Traces of powers of H for seven Pauli strings on four qubits

Each site has a spin ½ with Pauli matrices X, Y, Z, and a string is a product of these. From symmetries and four moments of the spectrum, bound the lowest eigenvalue E₀ of
  (a) H = X₃ + 3Z₁X₃ + 4Y₁Z₃ + 3X₂Z₄ + 3Z₃Z₄ − 2Y₃Y₄ − 4Y₁Z₃Y₄
  (b) H = 2X₃ − 2Z₁X₃ + 2Y₁Z₃ + X₂Z₄ + 2Z₃Z₄ + 2Y₃Y₄ + 2Y₁Z₃Y₄

Bounds are rounded outwards (lower ones down, upper ones up). Percentages come from the rounded numbers as printed.

(a) Let τ be the trace divided by 16, which picks out the constant term. Then τ(H) = 0 and τ(H²) = 1 + 9 + 16 + 9 + 9 + 4 + 16 = 64. The commuting pairs give
  2(X₃)(3Z₁X₃) = 6Z₁
  2(X₃)(3X₂Z₄) = 6X₂X₃Z₄
  2(3Z₁X₃)(4Y₁Z₃) = −24X₁Y₃
  2(3Z₁X₃)(3X₂Z₄) = 18Z₁X₂X₃Z₄
  2(3Z₁X₃)(−4Y₁Z₃Y₄) = 24X₁Y₃Y₄
  2(4Y₁Z₃)(3X₂Z₄) = 24Y₁X₂Z₃Z₄
  2(4Y₁Z₃)(3Z₃Z₄) = 24Y₁Z₄
  2(4Y₁Z₃)(−4Y₁Z₃Y₄) = −32Y₄
  2(3X₂Z₄)(3Z₃Z₄) = 18X₂Z₃
  2(3Z₃Z₄)(−2Y₃Y₄) = 12X₃X₄
so H² = 64 + 6Z₁ + 6X₂X₃Z₄ − 24X₁Y₃ + 18Z₁X₂X₃Z₄ + 24X₁Y₃Y₄ + 24Y₁X₂Z₃Z₄ + 24Y₁Z₄ − 32Y₄ + 18X₂Z₃ + 12X₃X₄. Pairing equal strings, τ(H³) = 0 and τ(H⁴) = 64² + 6² + 6² + 24² + 18² + 24² + 24² + 24² + 32² + 18² + 12² = 8288.

By Samuelson's inequality, a value taken by a fraction w of a list is within √(variance·(1/w − 1)) of its mean. With w = 1/16, E₀ ≥ −√(64·15) = −8√15 ≥ −30.9839.

The string Z₁Z₃Y₄ anticommutes with every term, so −E₀ is a level of equal multiplicity, and E₀² fills at least 1/8 of the spectrum of H². For H², the variance is τ(H⁴) − τ(H²)². Here the mean is 64 and the variance is 8288 − 4096 = 4192. So E₀² ≤ 64 + √(4192·7) = 64 + 4√1834, and E₀ ≥ −15.3396.

The best mixed state proportional to (H − b)² has as its energy the lower root of τ(H²)x² − τ(H³)x − τ(H²)². From 64x² − 4096 = 0, E₀ ≤ −8. To do better, take these blocks side by side (unnormalized, with Z = 1 on ↑):
  2i|↑↑↑⟩ + 7|↑↑↓⟩ + (1 − 2i)|↑↓↑⟩ − 4|↑↓↓⟩ + 2|↓↑↑⟩ + (1 − 6i)|↓↑↓⟩ + (2 − i)|↓↓↑⟩ − 3i|↓↓↓⟩ on sites 1, 3 and 4, with ⟨X₃⟩ = −20/129, ⟨Z₄⟩ = −31/43, ⟨Y₁Z₃⟩ = −122/129, ⟨Z₁X₃⟩ = −36/43, ⟨Y₃Y₄⟩ = 10/43, ⟨Z₃Z₄⟩ = −21/43, ⟨Y₁Z₃Y₄⟩ = 80/129
  |↑⟩ + |↓⟩ on site 2, with ⟨X₂⟩ = 1
A term's mean is the product of its parts' means in the blocks. This gives ⟨H⟩ = −20/129 + 3·(−36/43) + 4·(−122/129) + 3·(−31/43) + 3·(−21/43) − 2·(10/43) − 4·(80/129) = −560/43 ≤ −13.0232.

Hence −15.3396 ≤ E₀ ≤ −13.0232, a gap of 18% of the trial energy's depth below the spectrum's mean (at 0). Numerically (uncertified) E₀ ≈ −13.0932, so the lower bound has 97% of the slack.

(b) Here τ(H²) = 4 + 4 + 4 + 1 + 4 + 4 + 4 = 25. The commuting pairs give
  2(2X₃)(−2Z₁X₃) = −8Z₁
  2(2X₃)(X₂Z₄) = 4X₂X₃Z₄
  2(−2Z₁X₃)(2Y₁Z₃) = 8X₁Y₃
  2(−2Z₁X₃)(X₂Z₄) = −4Z₁X₂X₃Z₄
  2(−2Z₁X₃)(2Y₁Z₃Y₄) = 8X₁Y₃Y₄
  2(2Y₁Z₃)(X₂Z₄) = 4Y₁X₂Z₃Z₄
  2(2Y₁Z₃)(2Z₃Z₄) = 8Y₁Z₄
  2(2Y₁Z₃)(2Y₁Z₃Y₄) = 8Y₄
  2(X₂Z₄)(2Z₃Z₄) = 4X₂Z₃
  2(2Z₃Z₄)(2Y₃Y₄) = −8X₃X₄
so H² = 25 − 8Z₁ + 4X₂X₃Z₄ + 8X₁Y₃ − 4Z₁X₂X₃Z₄ + 8X₁Y₃Y₄ + 4Y₁X₂Z₃Z₄ + 8Y₁Z₄ + 8Y₄ + 4X₂Z₃ − 8X₃X₄. Pairing equal strings, τ(H³) = 0 and τ(H⁴) = 25² + 8² + 4² + 8² + 4² + 8² + 4² + 8² + 8² + 4² + 8² = 1073.

With w = 1/16, E₀ ≥ −√(25·15) = −5√15 ≥ −19.3650.

The string Z₁Z₃Y₄ anticommutes with every term, so E₀² fills at least 1/8 of the spectrum of H². Here the mean is 25 and the variance is 1073 − 625 = 448. So E₀² ≤ 25 + √(448·7) = 81, and E₀ ≥ −9.

From 25x² − 625 = 0, E₀ ≤ −5. To do better, take these blocks side by side:
  2|↑↑↑⟩ + (−1 + 4i)|↑↑↓⟩ + 2|↑↓↑⟩ + 2i|↑↓↓⟩ − 2i|↓↑↑⟩ + 7|↓↑↓⟩ + (−2 + 2i)|↓↓↑⟩ − 4|↓↓↓⟩ on sites 1, 3 and 4, with ⟨X₃⟩ = −20/53, ⟨Z₄⟩ = −33/53, ⟨Y₁Z₃⟩ = −44/53, ⟨Z₁X₃⟩ = 44/53, ⟨Y₃Y₄⟩ = −16/53, ⟨Z₃Z₄⟩ = −25/53, ⟨Y₁Z₃Y₄⟩ = −34/53
  |↑⟩ + |↓⟩ on site 2, with ⟨X₂⟩ = 1
This gives ⟨H⟩ = 2·(−20/53) − 2·(44/53) + 2·(−44/53) − 33/53 + 2·(−25/53) + 2·(−16/53) + 2·(−34/53) = −399/53 ≤ −7.5283.

Hence −9 ≤ E₀ ≤ −7.5283, a gap of 20% of the trial energy's depth below the spectrum's mean (at 0). Numerically E₀ ≈ −7.6267, so the lower bound has 93% of the slack.